13 spin-polarized electrons on Haldane's sphere at 2l = 23 with softened Coulomb repulsion

N = 13 spin-polarized electrons share the 24 orbitals of one Landau level on a sphere, a finite shell with l = 23/2. That is one flux quantum below the value 2l = 2 N − 2 of the composite-fermion liquid ν = 1/2 state. With n_m the number of pairs of angular momentum 2l − m (m odd), and Haldane's pseudopotentials V_m as coefficients,
H = 0.2574 n₁ + 0.2172 n₃ + 0.1926 n₅ + 0.1761 n₇ + 0.1645 n₉ + 0.156 n₁₁ + 0.1497 n₁₃ + 0.145 n₁₅ + 0.1416 n₁₇ + 0.1393 n₁₉ + 0.1378 n₂₁ + 0.1372 n₂₃.
These are the rounded values for 1/√(r² + 9) (in units of e²/εℓ) in the n = 0 Landau level, with r the chord in magnetic lengths ℓ and radius √(23/2). There is no neutralizing background. Bound the ground-state energy E.

Bounds are rounded outwards (lower ones down, upper ones up), and the certificate's constant down. Gaps come from the printed numbers.

The 12 numbers n_m ≥ 0 sum to 78. Spread evenly over the pair states they give 14.590, the mean energy of all 2,496,144 states. The occupations 001111111000000011111100 of the L_z orbitals give E ≤ 14.354. An unrestricted determinant (0.7 s) gives E ≤ 14.333. The best vector in 56,556 occupation states (10 s) gives E ≤ 14.277. Gaps to the best upper bound are given as shares of the 0.313 gained below that mean.

Minimizing ⟨H⟩ over mean n_m, under conditions that every state obeys, bounds E from below. The rank-k density multipole has the square G_k = 13 + 2 Σ R_k(m) n_m ≥ 0, where the 6j symbol in R_k(m) = 24(−1)^m{23/2 23/2 23−m; 23/2 23/2 k} makes it a polynomial in x = (23 − m)(24 − m)/287.5 − 1: R₁ = x, R₂ = (1725 x² + 6 x − 575)/1144. The eleven holes form h_m = n_m − (1/12) w_m ≥ 0 pairs in a channel of w_m states, so n₁ ≥ 15/4, n₃ ≥ 41/12, n₅ ≥ 37/12 and so on.
With G₁ alone, the minimum 13.612 has n₇ ≈ 67.36 and n₉ ≈ 10.64, where R₁ ≈ −0.054, −0.270 and G₁ = 0. Dually, with rounded multipliers, every V_m ≥ 0.1790 + 0.0538 R₁, and Σ R_k n_m ≥ −6.5, so E ≥ 78·0.1790 − 6.5·0.0538 ≥ 13.612.
With G₁ and G₂ alone, the minimum 14.081 has n₃ ≈ 4.18, n₅ ≈ 54.97 and n₂₃ ≈ 18.85, where R₂ ≈ −0.180, −0.447, 1.000 and G₁ = G₂ = 0. Dually, again with rounded multipliers, every V_m ≥ 0.1881 + 0.0709 R₁ + 0.0200 R₂, so E ≥ 78·0.1881 − 6.5·0.0909 ≥ 14.080.
With G₁, …, G₃ alone, the minimum 14.219 has n₃ ≈ 30.88, n₅ ≈ 11.38, n₁₃ ≈ 29.55 and n₁₅ ≈ 6.20, where R₃ ≈ −0.453, −0.279, 0.345, 0.079 and G₁ = G₂ = G₃ = 0.
With G₁, …, G₄ alone, the minimum 14.237 has n₁ ≈ 1.36, n₃ ≈ 32.77, n₉ ≈ 7.49, n₁₁ ≈ 29.03 and n₂₃ ≈ 7.35, where R₄ ≈ −0.320, −0.256, 0.141, −0.210, 1.000 and G₁ = G₂ = G₃ = G₄ = 0.
Each row gives the bound, and the multipole that its minimum violates most, both from unrounded n_m.
conditions | E ≥ | gap | worst multipole | time
G_k, k ≤ 1 | 13.612 | 212% | G₂ = −63 | <1 ms
G_k, k ≤ 2 | 14.081 | 63% | G₁₃ = −60 | <1 ms
G_k, k ≤ 3 | 14.219 | 19% | G₄ = −27 | <1 ms
G_k, k ≤ 4 | 14.237 | 13% | G₁₁ = −35 | 1 ms
G_k, k ≤ 5 | 14.239 | 12% | G₉ = −15 | 2 ms
G_k, k ≤ 6 | 14.239 | 12% | G₉ = −15 | 2 ms
G_k, k ≤ 8 | 14.239 | 12% | G₉ = −15 | 3 ms
G_k, k ≤ 10 | 14.239 | 12% | G₁₁ = −20 | 4 ms
G_k, k ≤ 12 | 14.241 | 12% | G₁₃ = −5.9 | 5 ms
G_k, k ≤ 16 | 14.242 | 11% | G₂₀ = −0.16 | 6 ms
G_k, k ≤ 20 | 14.242 | 11% | all ≥ 0 | 8 ms
all G_k, holes | 14.243 | 11% | all ≥ 0 | 10 ms
Onsager's choice, subtracting the potential's own multipole expansion, gives 14.232 (gap 14%).

A rounded certificate for the full linear program subtracts
0.03652 G₁ + 0.01225 G₂ + 0.00335 G₃ + 0.00059 G₄ + 0.00003 G₁₁ + 0.00001 G₁₃ + 0.00003 G₂₀ + 0.00202 h₁ + 0.00002 h₇ + 0.00003 h₁₇ + 0.00007 h₁₉
from H, leaving the constant −0.67843 and pair energies ≥ 0.19127. So E ≥ 78·0.19127 − 0.67843 ≥ 14.240. The best trial state's excess of 0.037 over that sits, by unrounded values, in G₃ (28%), G₂ (24%), h₁ (18%), G₁ (11%) and G₄ (11%), with the other 8% in smaller terms. The unrounded certificate, which isn't printed, proves the stronger 14.243.

For cubic O, O†O + OO† has no three-body part, so it constrains the n_m too. Its positivity for O = a†a†a† (T1: 30 blocks up to 4×4, 60 ms) gives 14.254 (gap 7.3%). Adding O = a†a†a (T2: 34 blocks up to 12×12, 0.2 s) gives 14.265 (gap 3.8%). In all, 14.265 ≤ E ≤ 14.277, with the lower bound from the run with T2, whose own certificate isn't printed.

The mean n_m for m ≤ 19 at each optimum, and the structure factor from all the unrounded n_m (uncertified):
m | x | spread evenly | linear program | + T1, T2 | best trial
1 | 0.76 | 12.72 | 3.75 | 6.41 | 6.96
3 | 0.46 | 11.59 | 23.01 | 16.89 | 16.07
5 | 0.19 | 10.46 | 10.43 | 10.94 | 10.91
7 | −0.05 | 9.33 | 2.75 | 8.36 | 8.64
9 | −0.27 | 8.20 | 6.64 | 8.21 | 8.27
11 | −0.46 | 7.07 | 11.50 | 7.64 | 7.64
13 | −0.62 | 5.93 | 11.59 | 6.43 | 6.45
15 | −0.75 | 4.80 | 1.84 | 5.01 | 5.05
17 | −0.85 | 3.67 | 1.08 | 3.72 | 3.75
19 | −0.93 | 2.54 | 0.75 | 2.59 | 2.56
G_k/13 for k = 1, …, 12, linear program: 0, 0, 0, 0, 0.91, 3.00, 0.49, 0.88, 0.38, 0.05, 0, 0.11.
+ T1, T2: 0.00, 0.03, 0.15, 0.49, 1.06, 1.28, 0.97, 0.66, 0.44, 0.32, 0.27, 0.28.
Best trial: 0.01, 0.05, 0.23, 0.50, 1.01, 1.18, 0.92, 0.65, 0.46, 0.35, 0.30, 0.32.

Adding ⟨H⟩ ≤ 14.277 and extremizing each quantity proves that every ground state has 6.04 ≤ ⟨n₁⟩ ≤ 8.78, 10.23 ≤ ⟨n₃⟩ ≤ 18.95, 5.38 ≤ ⟨G₆⟩ ≤ 27.03 and G₁ ≤ 0.353. As L(L + 1) = 143.75 G₁, its angular momentum is L ≤ 13/2, out of a possible 143/2.